Moment hierarchy for the spin-1 Heisenberg model on a partly diamond-decorated trellis lattice, J = (1, 1, 1, 1)

Spins 1 sit on the infinite trellis lattice with each bond of one kind replaced by a bonded pair of sites, each joined to both its ends. Its 2D cell has six sites (A1, A2, B1 to B4), and A1(1,0) is A1 shifted by (1,0) cells. Each cell's 13 bonds form four symmetry classes:
class 1, J₁ = 1: A1–A1(1,0), A2–A2(1,0) (original bonds, making chains)
class 2, J₂ = 1: A1–B1, A1–B2, A1–B3, A1–B4, A2–B1(−1,0), A2–B2, A2–B3(−1,0), A2–B4 (making one-dimensional strands)
class 3, J₃ = 1: B1–B3, B2–B4 (making dimers)
class 4, J₄ = 1: A1–A2(0,1) (original bonds, making dimers)
H = Σ J Sᵢ·Sⱼ counts each bond once, with ħ = 1. Bound the ground-state energy per site, e.

Bounds and proved ranges are rounded outwards (lower ends down, upper ends up), and a tiny safety margin can shift even round values. Gaps and percentages come from the printed numbers.

Let c₁, c₂, c₃, c₄ be the means of ⟨S·S⟩ over each class. Then e = (1/3)c₁ + (4/3)c₂ + (1/3)c₃ + (1/6)c₄. Squares give a first bound. Their four-spin terms cancel by S×S = iS, and an unbonded pair is given its extreme S·S.
Let S be A1's spin, and L₁ the sum over A1(1,0), A1(−1,0), L₂ the sum over B1, B2, B3, B4 and L₄ the spin of A2(0,1). For U = −7S − 0.9 L₁ − L₂ − 0.9 L₄ + iS×(0.9 L₁ + L₂ + 0.9 L₄) and V = 7 + S·(0.9 L₁ + L₂ + 0.9 L₄),
  0 ≤ U†·U + V² = 147 + 35.37 S·L₁ + 39S·L₂ + 35.37 S·L₄ + 2.43 L₁² + 5.4 L₁·L₂ + 4.86 L₁·L₄ + 3L₂² + 5.4 L₂·L₄ + 2.43 L₄².
On average S·L₁ = 2c₁, S·L₂ = 4c₂, S·L₄ = c₄, L₁² ≤ 6, L₁·L₂ ≤ 8, L₁·L₄ ≤ 2, L₂² ≤ 16 + 4c₃, L₂·L₄ ≤ 4 and L₄² = 2, so 70.74 c₁ + 156c₂ + 12c₃ + 35.37 c₄ ≥ −288.96.
Let S be B1's spin, and L₂ the sum over A1, A2(1,0) and L₃ the spin of B3. For U = −2S − 0.7 L₂ − L₃ + iS×(0.7 L₂ + L₃) and V = 2 + S·(0.7 L₂ + L₃),
  0 ≤ U†·U + V² = 12 + 6.93 S·L₂ + 9S·L₃ + 1.47 L₂² + 4.2 L₂·L₃ + 3L₃².
On average S·L₂ = 2c₂, S·L₃ = c₃, L₂² ≤ 6, L₂·L₃ = 2c₂ and L₃² = 2, so 22.26 c₂ + 9c₃ ≥ −26.82.
Multiplying by 0.004712 and 0.02688 and adding gives e ≥ −2.08251 + R, with the remainder R = 0.000007 c₁ − 0.00009 c₂ + 0.03487 c₃ + 0.000004 c₄ (rounded away from zero). Since c₁ ≥ −2, c₂ ≤ 1, c₃ ≥ −2 and c₄ ≥ −2, R ≥ −0.06986. So e ≥ −2.1524.

Any state bounds e from above. These repeat a unit along the given cell vectors, perhaps with commuting or disjoint gates on top, so that interval arithmetic can evaluate them on the infinite lattice.
optimized unit | repeated by | e ≤
twelve unentangled spins | (2,0) (1,−1) | −1.1666
twelve spins with 26 commuting gates exp(−iθSᶻSᶻ), one a bond, in local axes | (2,0) (1,−1) | −1.4365
one 10-site, one 9-site and one 5-site cluster | (3,−1) (1,1) | −1.4502
one 10-site, one 9-site and one 5-site cluster joined by five 3-site gates | (3,1) (1,−1) | −1.4818

The matrix ⟨P†Q⟩ over any list of operators is positive semidefinite in every state. A ground state averaged over symmetries keeps its energy, so entries can be equated under translations and 8 point operations, and many vanish or coincide by spin symmetries and time reversal. Optimizing over the remaining entries, or moments, is a semidefinite program, whose dual certificate is verified in interval arithmetic. Lists are centred on A1 and B1, with 1 included, and reach is the sum of an operator's sites' distances from the centre, in bonds. For example, with A1, A1(1,0), B1 as sites 0 to 2, the matrix's real part, summed over components, includes
P \ Q | S₀ | S₁ | S₂ | iS₀×S₁ | iS₀×S₂
S₀ | 2 | c₁ | c₂ | −c₁ | −c₂
S₁ | c₁ | 2 | ⟨S₁·S₂⟩ | c₁ | 0
S₂ | c₂ | ⟨S₁·S₂⟩ | 2 | 0 | c₂
iS₀×S₁ | −c₁ | c₁ | 0 | 4 − c₁ − ⟨(S₀·S₁)²⟩ | 2⟨S₁·S₂⟩ − Re⟨(S₀·S₁)(S₀·S₂)⟩
iS₀×S₂ | −c₂ | 0 | c₂ | 2⟨S₁·S₂⟩ − Re⟨(S₀·S₁)(S₀·S₂)⟩ | 4 − c₂ − ⟨(S₀·S₂)²⟩

rung | operators added (how many at each centre) | moments | e ≥ | relative gap to −1.4818 | uncertified c₁, c₂, c₃, c₄ | seconds
1 | Sᵢ to reach 1 (8+4) | 12 | −3.0001 | 102% | −2.00, −2.00, 1.99, −2.00 | <0.1
2 | Sᵢ to reach 2 (26+14) | 49 | −2.4167 | 63% | −1.75, −1.25, 0.50, −2.00 | <0.1
3 | Sᵢ·Sⱼ on bonds to reach 4 (42+21) | 189 | −2.4167 | 63% | −1.75, −1.25, 0.50, −2.00 | <0.1
4 | Sᵢ×Sⱼ on bonds to reach 3 (31+15) | 349 | −1.6511 | 11% | −0.98, −0.69, −0.68, −1.08 | <0.1
5 | rank-2 SᵢSⱼ on bonds to reach 3 (31+15) | 349 | −1.6508 | 11% | −0.98, −0.69, −0.66, −1.08 | 0.1
6 | products of spins two steps apart to reach 2 (111+33) | 1207 | −1.6009 | 8.0% | −0.92, −0.68, −0.64, −1.07 | 0.8
7 | three-spin products to reach 2 (84+12) | 1364 | −1.5899 | 7.3% | −0.96, −0.65, −0.68, −1.08 | 2
8 | Sᵢ to reach 4 (88+74); Sᵢ×Sⱼ on bonds to reach 4 (42+21); rank-2 SᵢSⱼ on bonds to reach 4 (42+21); products of spins two steps apart to reach 3 (153+81); three-spin products to reach 3 (172+56) | 4344 | −1.5687 | 5.9% | −0.97, −0.63, −0.70, −1.07 | 18
Rank 2 is the symmetric traceless part of the tensor product, and pairs two steps apart get all three products. Three-spin products live on connected triples, as Sᵢ(Sⱼ·Sₖ) and Sᵢ·(Sⱼ×Sₖ). The levels of a two-arm star require 2c₁ ≥ −3, but rungs 1, 2 and 3 have −4.00, −3.50 and −3.50. Rung 4 has −1.96.

Starting from rung 7's −1.5899, each group of operators is either dropped or extended by one shell, and the extensions' gains were used to choose rung 8:
operators | e ≥ if dropped | next reach (how many) | moments | e ≥ if extended
Sᵢ | −1.6609 | 3 (52+38) | 1678 | −1.5855
Sᵢ·Sⱼ on bonds | −1.6008 | 5 (76+53) | 1735 | −1.5896
Sᵢ×Sⱼ on bonds | −1.6906 | 4 (42+21) | 1550 | −1.5877
rank-2 SᵢSⱼ on bonds | −1.5900 | 4 (42+21) | 1550 | −1.5899
products of spins two steps apart | −1.6137 | 3 (153+81) | 1707 | −1.5845
three-spin products | −1.6009 | 3 (172+56) | 2333 | −1.5810
Dropping Sᵢ×Sⱼ on bonds costs most, 0.1007 or 93% of that rung's gap. Of the extensions that were run, that of three-spin products gains most, 0.0089 or 8.2% of that rung's gap.

Rung 8 raises the −2.1524 worked out above to −1.5687, with a separate certificate that isn't printed. So −1.5687 ≤ e ≤ −1.4818, which is 0.3152 to 0.4021 below the unentangled state's −1.1666. Minimizing and maximizing a mean under rung 7 and e ≤ −1.4818 bounds it too.
symmetry-averaged mean | rung 8, uncertified | best trial state | proved range
c₁ | −0.968 | −1.017 | −1.329 to −0.162
c₂ | −0.625 | −0.629 | −1.068 to −0.235
c₃ | −0.701 | −0.503 | not run
c₄ | −1.074 | −0.821 | −1.580 to −0.223
S·S on A1–B1(−1,0) (2 steps) | 0.266 | not run | −0.233 to 0.627
S·S on A1–A2 (2 steps) | 0.191 | not run | −0.280 to 0.654
S·S on A1–B1(0,1) (3 steps) | −0.261 | not run | −0.697 to 0.354
S·S on A1–A2(−1,0) (3 steps) | −0.409 | not run | not run
S·S on A1–B1(1,1) (4 steps) | 0.070 | not run | not run

At other values of the spin S, rung 7 and a state with commuting gates, its repeating unit and angles chosen afresh for each row, give these bounds, beside the rung's uncertified means, all divided by S²:
S | e/S² ≥ | e/S² ≤ | relative gap | c₁ | c₂ | c₃ | c₄ | S·S on A1–B1(−1,0)
1/2 | −1.9771 | −1.8321 | 7.9% | −1.04 | −0.85 | −0.95 | −1.10 | 0.36
3/2 | −1.4533 | −1.3409 | 8.4% | −0.93 | −0.63 | −0.37 | −1.05 | 0.28
2 | −1.3878 | −1.2953 | 7.1% | −0.92 | −0.63 | −0.21 | −1.04 | 0.29
5/2 | −1.3496 | −1.2686 | 6.4% | −0.91 | −0.63 | −0.12 | −1.03 | 0.30
3 | −1.3246 | −1.2511 | 5.9% | −0.91 | −0.62 | −0.06 | −1.02 | 0.30